Ground-state bootstrap of four planar rotors with gear-like coupling

The angles φⱼ have period 2π, and nⱼ = −i ∂/∂φⱼ has no cut-off. H = n₁² + n₂² + 2n₃² + n₄² + V, with
  V = 2 cos φ₃ − 4 cos(φ₂ + φ₃) − 4 cos(2φ₁ + φ₂) − 4 cos(2φ₁ + φ₄) − 4 cos(2φ₃ + φ₄).
Bound the ground energy E₀ on both sides.

Bounds are rounded outwards (lower ones down, upper ones up). Gaps and growth factors come from the printed numbers.

The ground state is invariant under φ₁ → φ₁ + π and (φ₁, φ₂, φ₃, φ₄) → (−φ₁, −φ₂, −φ₃, −φ₄). For an angle θ, write i[H, θ] = 2κm with [θ, m] = i, and V′ = i[m, V]. The stationarity of m sin tθ is the recursion 2κt⟨m cos tθ m⟩ = ⟨V′ sin tθ⟩ − ½κt³⟨cos tθ⟩. For instance, at t = 1:
  θ = 2φ₁ + φ₂: κ = 5, m = 0.4n₁ + 0.2n₂, V′ = 0.8 sin(φ₂ + φ₃) + 4 sin(2φ₁ + φ₂) + 3.2 sin(2φ₁ + φ₄)
    ⟨m cos θ m⟩ = 0.2 + 0.16⟨cos(φ₂ − φ₄)⟩ − 0.25⟨cos(2φ₁ + φ₂)⟩ + 0.04⟨cos(2φ₁ − φ₃)⟩ − 0.04⟨cos(2φ₁ + 2φ₂ + φ₃)⟩ − 0.2⟨cos(4φ₁ + 2φ₂)⟩ − 0.16⟨cos(4φ₁ + φ₂ + φ₄)⟩
  θ = 2φ₁ + φ₄: κ = 5, m = 0.4n₁ + 0.2n₄, V′ = 3.2 sin(2φ₁ + φ₂) + 4 sin(2φ₁ + φ₄) + 0.8 sin(2φ₃ + φ₄)
    ⟨m cos θ m⟩ = 0.2 + 0.16⟨cos(φ₂ − φ₄)⟩ − 0.25⟨cos(2φ₁ + φ₄)⟩ + 0.04⟨cos(2φ₁ − 2φ₃)⟩ − 0.16⟨cos(4φ₁ + φ₂ + φ₄)⟩ − 0.2⟨cos(4φ₁ + 2φ₄)⟩ − 0.04⟨cos(2φ₁ + 2φ₃ + 2φ₄)⟩

For a real periodic F, H is the local energy ε = (H exp F)/exp F plus a positive form in the operators ∂ⱼ − ∂ⱼF. Take
  F = −0.2 cos φ₃ + 0.5 cos(φ₂ + φ₃) + 0.4 cos(2φ₁ + φ₂) + 0.4 cos(2φ₁ + φ₄) + 0.3 cos(2φ₃ + φ₄)
  ∂₁F = −0.8 sin(2φ₁ + φ₂) − 0.8 sin(2φ₁ + φ₄)
  ∂₂F = −0.5 sin(φ₂ + φ₃) − 0.4 sin(2φ₁ + φ₂)
  ∂₃F = 0.2 sin φ₃ − 0.5 sin(φ₂ + φ₃) − 0.6 sin(2φ₃ + φ₄)
  ∂₄F = −0.4 sin(2φ₁ + φ₄) − 0.3 sin(2φ₃ + φ₄)
  ε = −1.62 + 0.2 cos φ₂ + 1.6 cos φ₃ − 2.5 cos(φ₂ + φ₃) − 0.64 cos(φ₂ − φ₄) + 0.04 cos 2φ₃ + 0.24 cos(φ₃ + φ₄) − 2 cos(2φ₁ + φ₂) − 2 cos(2φ₁ + φ₄) − 0.2 cos(2φ₁ − φ₃) − 0.2 cos(φ₂ + 2φ₃) − 0.6 cos(φ₂ − φ₃ − φ₄) − 1.3 cos(2φ₃ + φ₄) − 0.12 cos(2φ₁ − 2φ₃) + 0.375 cos(2φ₂ + 2φ₃) − 0.24 cos(3φ₃ + φ₄) + 0.2 cos(2φ₁ + 2φ₂ + φ₃) + 0.6 cos(φ₂ + 3φ₃ + φ₄) + 0.4 cos(4φ₁ + 2φ₂) + 0.64 cos(4φ₁ + φ₂ + φ₄) + 0.4 cos(4φ₁ + 2φ₄) + 0.12 cos(2φ₁ + 2φ₃ + 2φ₄) + 0.405 cos(4φ₃ + 2φ₄)
A sum of squares proves ε ≥ −8.2, so E₀ ≥ −8.2.

At level L, an operator O combines products of up to L of V's exponentials, and of up to L − 1 with one nⱼ. Every state has ⟨O†O⟩ ≥ 0, and the ground state is stationary and has ⟨O†[H, O]⟩ ≥ 0 too. The least and greatest ⟨H⟩ that they allow bound E₀, by exactly checked semidefinite duals. The gap is from the lower bound to the best trial energy, relative to the energy gained from V, −E₀ ≈ 5.94.

L | operators | lower, from ⟨O†O⟩ alone | lower | upper | gap | seconds
1 | 15 | −9.20 | −8.73 | none | 0.47 | 0.1
2 | 105 | −6.13 | −6.033 | 8.68 | 0.016 | 150

Trial states give E₀ ≤ −4.74 (a product state) and E₀ ≤ −5.937 (all |nⱼ| ≤ 9). With constraints left out at level 2:

restriction | lower | distance from the best trial energy grows by
no exponential multiplies an nⱼ | −6.25 | ×3.3
no new operator uses 2φ₁ + φ₂ | −6.23 | ×3.1
no new operator uses φ₃ | −6.12 | ×1.9

The constraints bound other means too. The last two columns are uncertified.

mean of | certified at level 2, with ⟨H⟩ ≤ the trial energy | an optimum of ⟨O†O⟩ ≥ 0 at level 1 | product state
cos(2φ₁ + φ₂) | [0.47, 0.62] | 0.68 | 0.51
cos(2φ₁ + φ₄) | [0.45, 0.62] | 0.67 | 0.49

Second-order perturbation theory gives −7.76, which is provably too low. The harmonic approximation min V + ½Σω, with min V ≈ −14.877 and ω ≈ 0.72, 3.70, 7.84, 9.10, gives −4.197, which is provably too high.